A ferromagnet with one antiferromagnetic bond on a graph of six sites and twelve bonds

For spins ½, Dᵢⱼ = 1/4 − Sᵢ·Sⱼ projects a pair on its singlet. Up to which K is the polarized state, of energy 0, a ground state?
  (a) H = 2D₁₂ + 2D₁₃ + D₂₃ + D₂₄ + D₂₅ + D₂₆ + D₃₄ + D₃₅ + D₃₆ + 2D₄₅ + 2D₅₆ − K·D₄₆
  (b) H = D₁₂ + D₁₃ + D₂₃ + D₂₄ + D₂₅ + D₂₆ + D₃₄ + D₃₅ + D₃₆ + D₄₅ + D₅₆ − K·D₄₆
  (c) H = D₁₂ + D₁₃ + 4D₂₃ + 4D₂₄ + 4D₂₅ + 4D₂₆ + 4D₃₄ + 4D₃₅ + 4D₄₅ + 4D₄₆ + 4D₅₆ − K·D₃₆
  (d) H = 2D₁₂ + 2D₁₃ + 2D₂₃ + 3D₂₄ + 3D₂₅ + 3D₃₄ + 3D₃₅ + 3D₃₆ + 3D₄₅ + 2D₄₆ + 3D₅₆ − K·D₂₆

Bounds are rounded outwards (lower ones down, upper ones up).

(a) By the octopus inequality of Caputo, Liggett and Richthammer, a star of positive couplings obeys Σᵢ JᵢDₖᵢ ≥ Σ JᵢJⱼDᵢⱼ/ΣJ, summed over the pairs of its ends, just as a star of conductances equals a mesh. Remove sites 1, 2, 3 and 5 in turn:
  2D₁₂ + 2D₁₃ ≥ D₂₃, making 2D₂₃
  2D₂₃ + D₂₄ + D₂₅ + D₂₆ ≥ (2/5)D₃₄ + (2/5)D₃₅ + (2/5)D₃₆ + (1/5)D₄₅ + (1/5)D₄₆ + (1/5)D₅₆, making (7/5)D₃₄, (7/5)D₃₅, (7/5)D₃₆, (11/5)D₄₅ and (11/5)D₅₆
  (7/5)D₃₄ + (7/5)D₃₅ + (7/5)D₃₆ ≥ (7/15)D₄₅ + (7/15)D₄₆ + (7/15)D₅₆, making (8/3)D₄₅, (2/3)D₄₆ and (8/3)D₅₆
  (8/3)D₄₅ + (8/3)D₅₆ ≥ (4/3)D₄₆, making 2D₄₆
So H ≥ (2 − K)D₄₆, whatever the number of flipped spins.

One flipped spin with amplitudes cᵢ has 2⟨ψ|Dᵢⱼ|ψ⟩ = (cᵢ − cⱼ)². Take the network's voltages, in reverse order: c₄ = 2, c₆ = 0,
  c₅ = (c₄ + c₆)/2 = 1
  c₃ = (c₄ + c₅ + c₆)/3 = 1
  c₂ = (2c₃ + c₄ + c₅ + c₆)/5 = 1
  c₁ = (c₂ + c₃)/2 = 1
Then 2⟨ψ|H|ψ⟩ = 1² + 1² + 1² + 1² + 2·1² + 2·1² − 2²K = 8 − 4K. The threshold is exactly K = 2.

Subtracting the mean of c leaves this unchanged, and makes the squared norm 8 − 6²/6 = 2. At K = 3, then, the ground-state energy is at least 2 − 3 = −1 and at most (8 − 12)/(2·2) = −1. Numerically (uncertified) it is −1.000.

(b) Remove sites 1, 2, 3 and 5 in turn:
  D₁₂ + D₁₃ ≥ (1/2)D₂₃, making (3/2)D₂₃
  (3/2)D₂₃ + D₂₄ + D₂₅ + D₂₆ ≥ (1/3)D₃₄ + (1/3)D₃₅ + (1/3)D₃₆ + (2/9)D₄₅ + (2/9)D₄₆ + (2/9)D₅₆, making (4/3)D₃₄, (4/3)D₃₅, (4/3)D₃₆, (11/9)D₄₅ and (11/9)D₅₆
  (4/3)D₃₄ + (4/3)D₃₅ + (4/3)D₃₆ ≥ (4/9)D₄₅ + (4/9)D₄₆ + (4/9)D₅₆, making (5/3)D₄₅, (2/3)D₄₆ and (5/3)D₅₆
  (5/3)D₄₅ + (5/3)D₅₆ ≥ (5/6)D₄₆, making (3/2)D₄₆
So H ≥ (3/2 − K)D₄₆.

The voltages are c₄ = 2, c₆ = 0,
  c₅ = (c₄ + c₆)/2 = 1
  c₃ = (c₄ + c₅ + c₆)/3 = 1
  c₂ = (3c₃ + 2c₄ + 2c₅ + 2c₆)/9 = 1
  c₁ = (c₂ + c₃)/2 = 1
Then 2⟨ψ|H|ψ⟩ = 1² + 1² + 1² + 1² + 1² + 1² − 2²K = 6 − 4K. The threshold is exactly K = 3/2 = 1.5.

The squared norm becomes 8 − 6²/6 = 2. At K = 2, then, the ground-state energy is at least 3/2 − 2 = −1/2 = −0.5 and at most (6 − 8)/(2·2) = −1/2 = −0.5. Numerically it is −0.500.

(c) Remove sites 1, 2, 4 and 5 in turn:
  D₁₂ + D₁₃ ≥ (1/2)D₂₃, making (9/2)D₂₃
  (9/2)D₂₃ + 4D₂₄ + 4D₂₅ + 4D₂₆ ≥ (12/11)D₃₄ + (12/11)D₃₅ + (12/11)D₃₆ + (32/33)D₄₅ + (32/33)D₄₆ + (32/33)D₅₆, making (56/11)D₃₄, (56/11)D₃₅, (164/33)D₄₅, (164/33)D₄₆ and (164/33)D₅₆
  (56/11)D₃₄ + (164/33)D₄₅ + (164/33)D₄₆ ≥ (574/341)D₃₅ + (574/341)D₃₆ + (1681/1023)D₅₆, making (210/31)D₃₅, (86/31)D₃₆ and (205/31)D₅₆
  (210/31)D₃₅ + (205/31)D₅₆ ≥ (8610/2573)D₃₆, making (508/83)D₃₆
So H ≥ (508/83 − K)D₃₆.

The voltages are c₃ = 83, c₆ = 0,
  c₅ = (42c₃ + 41c₆)/83 = 42
  c₄ = (42c₃ + 41c₅ + 41c₆)/124 = 42
  c₂ = (9c₃ + 8c₄ + 8c₅ + 8c₆)/33 = 43
  c₁ = (c₂ + c₃)/2 = 63
Then 2⟨ψ|H|ψ⟩ = 20² + 20² + 4·40² + 4·1² + 4·1² + 4·43² + 4·41² + 4·41² + 4·42² + 4·42² − 83²K = 42164 − 6889K. The threshold is exactly K = 508/83 ≈ 6.1205.

The squared norm becomes 16235 − 273²/6 = 7627/2. At K = 7, then, the ground-state energy is at least 508/83 − 7 = −73/83 ≥ −0.8796 and at most (42164 − 48223)/(2·(7627/2)) = −6059/7627 ≤ −0.7944. Numerically it is −0.827.

(d) Remove sites 1, 3, 4 and 5 in turn:
  2D₁₂ + 2D₁₃ ≥ D₂₃, making 3D₂₃
  3D₂₃ + 3D₃₄ + 3D₃₅ + 3D₃₆ ≥ (3/4)D₂₄ + (3/4)D₂₅ + (3/4)D₂₆ + (3/4)D₄₅ + (3/4)D₄₆ + (3/4)D₅₆, making (15/4)D₂₄, (15/4)D₂₅, (15/4)D₄₅, (11/4)D₄₆ and (15/4)D₅₆
  (15/4)D₂₄ + (15/4)D₄₅ + (11/4)D₄₆ ≥ (225/164)D₂₅ + (165/164)D₂₆ + (165/164)D₅₆, making (210/41)D₂₅, (72/41)D₂₆ and (195/41)D₅₆
  (210/41)D₂₅ + (195/41)D₅₆ ≥ (910/369)D₂₆, making (38/9)D₂₆
So H ≥ (38/9 − K)D₂₆.

The voltages are c₂ = 54, c₆ = 0,
  c₅ = (14c₂ + 13c₆)/27 = 28
  c₄ = (15c₂ + 15c₅ + 11c₆)/41 = 30
  c₃ = (c₂ + c₄ + c₅ + c₆)/4 = 28
  c₁ = (c₂ + c₃)/2 = 41
Then 2⟨ψ|H|ψ⟩ = 2·13² + 2·13² + 2·26² + 3·24² + 3·26² + 3·2² + 3·28² + 3·2² + 2·30² + 3·28² − 54²K = 12312 − 2916K. The threshold is exactly K = 38/9 ≈ 4.2222.

The squared norm becomes 7065 − 181²/6 = 9629/6. At K = 5, then, the ground-state energy is at least 38/9 − 5 = −7/9 ≥ −0.7778 and at most (12312 − 14580)/(2·(9629/6)) = −6804/9629 ≤ −0.7066. Numerically it is −0.722.